Temple's bound by hand for the lowest S level of charges −2, −1, +6 with masses 3, 1, ∞

Particles 1, 2 and 3 have charges −2, −1, +6 and masses 3, 1, ∞, and move in continuous space. With ħ = 1,
H = p₁²/6 + p₂²/2 − 12/r₁ − 6/r₂ + 2/r₁₂,
where r₁ and r₂ are measured from particle 3.
The S sector has L = 0 and even parity. Its continuum starts at E∞ = −216, the 1s energy of the pair (1, 3). Enclose its lowest level E₁ with a single exponential, relative to the binding energy B = E∞ − E₁.

Bounds are rounded outwards (lower ones down, upper ones up). Gaps and the final percentages come from the printed numbers.

The next level. Removing the positive term 2/r₁₂ lowers the first levels to −234 (1s1s), −220.5 (1s2s) and −218 (1s3s). On 1s1s and 1s2s, r₁₂ has the matrix D ≈ [0.25449, −0.092194; −0.092194, 1.0011], and by Cauchy–Schwarz 1/r₁₂ is at least the operator that is D⁻¹ on them and 0 elsewhere (Bazley's projection). Adding 2D⁻¹ to their energies gives [−225.8699, 0.7487; 0.7487, −218.4332], with eigenvalues −225.945 and −218.359. 1s3s and the higher states stay put, so, rounding down, E₂ ≥ −218.36. With no level in between, (H − E₁)(H + 218.36) ≥ 0, which is Temple's E₁ ≥ ⟨H⟩ − σ²/(−218.36 − ⟨H⟩) for a state with ⟨H⟩ < −218.36 and variance σ².

An uncorrelated function. Take φ = exp(−36r₁ − 3.8r₂), with θᵢ the angle at particle i:
Hφ/φ = −223.22 − 2.2/r₂ + 2/r₁₂.
Here ⟨1/r₂⟩ = 3.8 and ⟨1/r₁₂⟩ ≈ 3.7340, so ⟨H⟩ ≈ −223.220 − 8.360 + 7.468 = −224.112, which rounds up to −224.11. Also ⟨1/r₁₂²⟩ ≈ 26.871, ⟨1/r₂²⟩ = 28.88 and ⟨1/(r₂r₁₂)⟩ ≈ 24.876. The covariances of 1/r₂ and 1/r₁₂ are
[14.440, 10.687; 10.687, 12.928].
Weighted by the coefficients in Hφ/φ, the diagonal gives 69.9 + 51.7 and the cross terms −94.0, so σ² ≈ 27.6. Subtracting 27.6/5.75 gives −228.91 ≤ E₁ ≤ −224.11.

A correlated function. Take φ = exp(−36r₁ − 4.6r₂ + 0.35r₁₂):
Hφ/φ ≈ −226.66167 − 1.4/r₂ + 23/(15r₁₂) + 4.2 cos θ₁ + 1.61 cos θ₂.
Here ⟨1/r₂⟩ ≈ 4.25740, ⟨1/r₁₂⟩ ≈ 4.15276, ⟨cos θ₁⟩ ≈ 0.125077 and ⟨cos θ₂⟩ ≈ 0.978860, so ⟨H⟩ ≈ −226.66167 − 5.96036 + 6.36757 + 0.52532 + 1.57596 = −224.15318, which rounds up to −224.1531. The covariances of 1/r₂, 1/r₁₂, cos θ₁ and cos θ₂ are
[18.25, 12.92, 0.3588, −0.1850; 12.92, 15.71, −0.02138, −0.1673; 0.3588, −0.02138, 0.3294, −0.004648; −0.1850, −0.1673, −0.004648, 0.005982].
Weighted by the coefficients in Hφ/φ, the diagonal gives 35.77 + 36.94 + 5.81 + 0.02 and the cross terms −60.02, so σ² ≈ 18.52. Subtracting 18.52/5.7931 gives −227.36 ≤ E₁ ≤ −224.1531.

For scale, a separate calculation with 111 Hylleraas terms gives −224.18250 ≤ E₁ ≤ −224.18153, whose upper end gives B ≈ 8.18. These are several choices of exp(−αr₁ − βr₂ + γr₁₂), some tuned on a coarse grid:
choice | α, β, γ | E₁ ≤ | σ² | E₁ ≥ | gap/B
hydrogenic | 36, 6, 0 | −222.45 | 117.5 | −251.2 | 3.5
tuned for ⟨H⟩ at γ = 0 | 36, 4.2, 0 | −224.1538 | 28.1 | −229.01 | 0.59
tuned for Temple at γ = 0 | 36, 3.8, 0 | −224.11 | 27.6 | −228.91 | 0.59
tuned for ⟨H⟩ | 36, 4.2, 0.1 | −224.16 | 23.5 | −228.22 | 0.50
tuned for Temple | 36, 4.6, 0.35 | −224.1531 | 18.52 | −227.36 | 0.39
exact cusps | 36, 6, 1.5 | −223.78 | 104.4 | −243.1 | 2.4

One more term, ψ = (1 + t f) exp(−36r₁ − 4.6r₂ + 0.35r₁₂), with t chosen for the lower bound:
f | t | E₁ ≤ | σ² | E₁ ≥ | gap/B
r₁₂² | −0.18 | −224.12 | 17.26 | −227.12 | 0.37
r₁r₂ cos θ₃ | 0.58 | −224.16 | 15.7 | −226.87 | 0.33
r₂² | 1.9 | −223.69 | 16.07 | −226.71 | 0.37
The table leaves out f = r₁₂, (r₁ − r₂)², r₁r₂, r₁, r₂ and (r₁₂ − r₂), each of which removes under 3% of the lower bound's error. For f = r₂², in Lehmann's form, E₁ ≥ −218.36 + ‖(H + 218.36)ψ‖²/⟨ψ|H + 218.36|ψ⟩ ≈ −218.36 − (52.08 + 13.10t + 1.871t²)/(5.793 + 2.035t + 0.1021t²), which at t = 1.9 is at least −226.71.

Measured from −224.18153, that function's upper bound is 6.0% of B higher and its lower bound 31% lower, against 120% without repulsion. Bazley's small matrix itself gives E₁ ≥ −225.95, which is 22% lower, and so beats every Temple bound from these one- and two-term functions.